Moments of a positive wave function for a quadratic-plus-sextic potential on the line

(a) A particle on the line has H = −d²/dx² + V with V = x⁶/4 − x² (ħ²/2m = 1). E₀ is its lowest energy. Enclose E₀ by the method of Handy and Bessis, with no trial state.
(b) As in (a), with V = x⁶/4 − 10x².

Bounds are rounded outwards (lower ones down, upper ones up). Gaps and percentages come from the rounded numbers as printed.

(a) The ground state has no node, so work among even states. By symmetry all formulas are written for x > 0.

The lowest eigenfunction ψ is positive, so μₙ = (x²ⁿ e^(−x⁴/8), ψ) are moments of a positive measure; set μ₀ = 1. Moving H onto the test function gives Eμₙ = (H(x²ⁿ e^(−x⁴/8)), ψ), which fixes each next moment.

Eμ₀ = μ₁/2 gives μ₁ = 2E. Now μ₁ ≥ 0, that is E ≥ 0.

Eμ₁ = 5μ₂/2 − 2μ₀ gives μ₂ = (4E² + 4)/5. By Cauchy–Schwarz, μ₀μ₂ − μ₁² ≥ 0, that is 1 − 4E² ≥ 0. Its real zeros are near −0.500 and 0.5000. It is negative for E ≥ 0.51, so E₀ < 0.51.

Eμ₂ = 9μ₃/2 − 12μ₁ gives μ₃ = (8E³ + 248E)/45. By Cauchy–Schwarz, μ₁μ₃ − μ₂² ≥ 0, that is −4E⁴ + 137E² − 9 ≥ 0. Its real zeros are near −5.85, −0.257, 0.25655 and 5.85. It is negative on [0, 0.256], so E₀ > 0.256.

Eμ₃ = 13μ₄/2 − 30μ₂ gives μ₄ = (16E⁴ + 2656E² + 2160)/585. By Cauchy–Schwarz, μ₂μ₄ − μ₃² ≥ 0, that is −4E⁶ + 697E⁴ − 9784E² + 1215 ≥ 0. Its real zeros are near −12.6, −3.91, −0.354, 0.35398, 3.91 and 12.6. It is negative on [0.354, 0.51], so E₀ < 0.354.

So 0.256 ≤ E₀ ≤ 0.354, a gap of 9.1% of the zero-point energy (1.08). Numerically (uncertified) E₀ ≈ 0.3112. On the same scale the lower bounds 0.000 and 0.256 miss it by 29% and 5.1%, and the upper bounds 0.510 and 0.354 by 18% and 4.0%.

(b) Eμ₀ = −17μ₁/2 gives μ₁ = −2E/17. Now μ₁ ≥ 0, that is E ≤ 0.

Eμ₁ = −2μ₀ − 13μ₂/2 gives μ₂ = (4E² − 68)/221. By Cauchy–Schwarz, μ₀μ₂ − μ₁² ≥ 0, that is 4E² − 289 ≥ 0. Its real zeros are near −8.500 and 8.50. It is negative on [−8.4, 0], so E₀ < −8.4.

Eμ₂ = −12μ₁ − 9μ₃/2 gives μ₃ = (760E − 8E³)/1989. By Cauchy–Schwarz, μ₁μ₃ − μ₂² ≥ 0, that is 4E⁴ − 929E² − 2601 ≥ 0. Its real zeros are near −15.330 and 15.3. It is negative on [−15.3, −8.4], so E₀ < −15.3.

Eμ₃ = −30μ₂ − 5μ₄/2 gives μ₄ = (16E⁴ − 3680E² + 36720)/9945. By Cauchy–Schwarz, μ₂μ₄ − μ₃² ≥ 0, that is 4E⁶ − 1273E⁴ + 10720E² − 351135 ≥ 0. Its real zeros are near −17.6219 and 17.6. It is negative on [−17.62, −15.3], so E₀ < −17.62.

Eμ₄ = −56μ₃ − μ₅/2 gives μ₅ = (−32E⁵ + 11840E³ − 499040E)/9945. It must be positive. Its real zeros are near −17.9302, −6.96, 0, 6.96 and 17.9. It is negative on [−17.93, −17.62], so E₀ < −17.93.

Eμ₅ = 3μ₆/2 − 90μ₄ gives μ₆ = (−64E⁶ + 26560E⁴ − 1660480E² + 6609600)/29835. It must be positive. Its real zeros are near −18.4246, −8.44, −2.07, 2.07, 8.44 and 18.4. It is negative for E ≤ −18.43, so E₀ > −18.43.

So −18.43 ≤ E₀ ≤ −17.93, a gap of 8.3% of the zero-point energy (6.05). Numerically (uncertified) E₀ ≈ −18.295. On the same scale the lower bound misses it by 2.2%, and the upper bounds 0.00, −8.40, −15.30, −17.62 and −17.93 by 302%, 164%, 50%, 11% and 6.0%.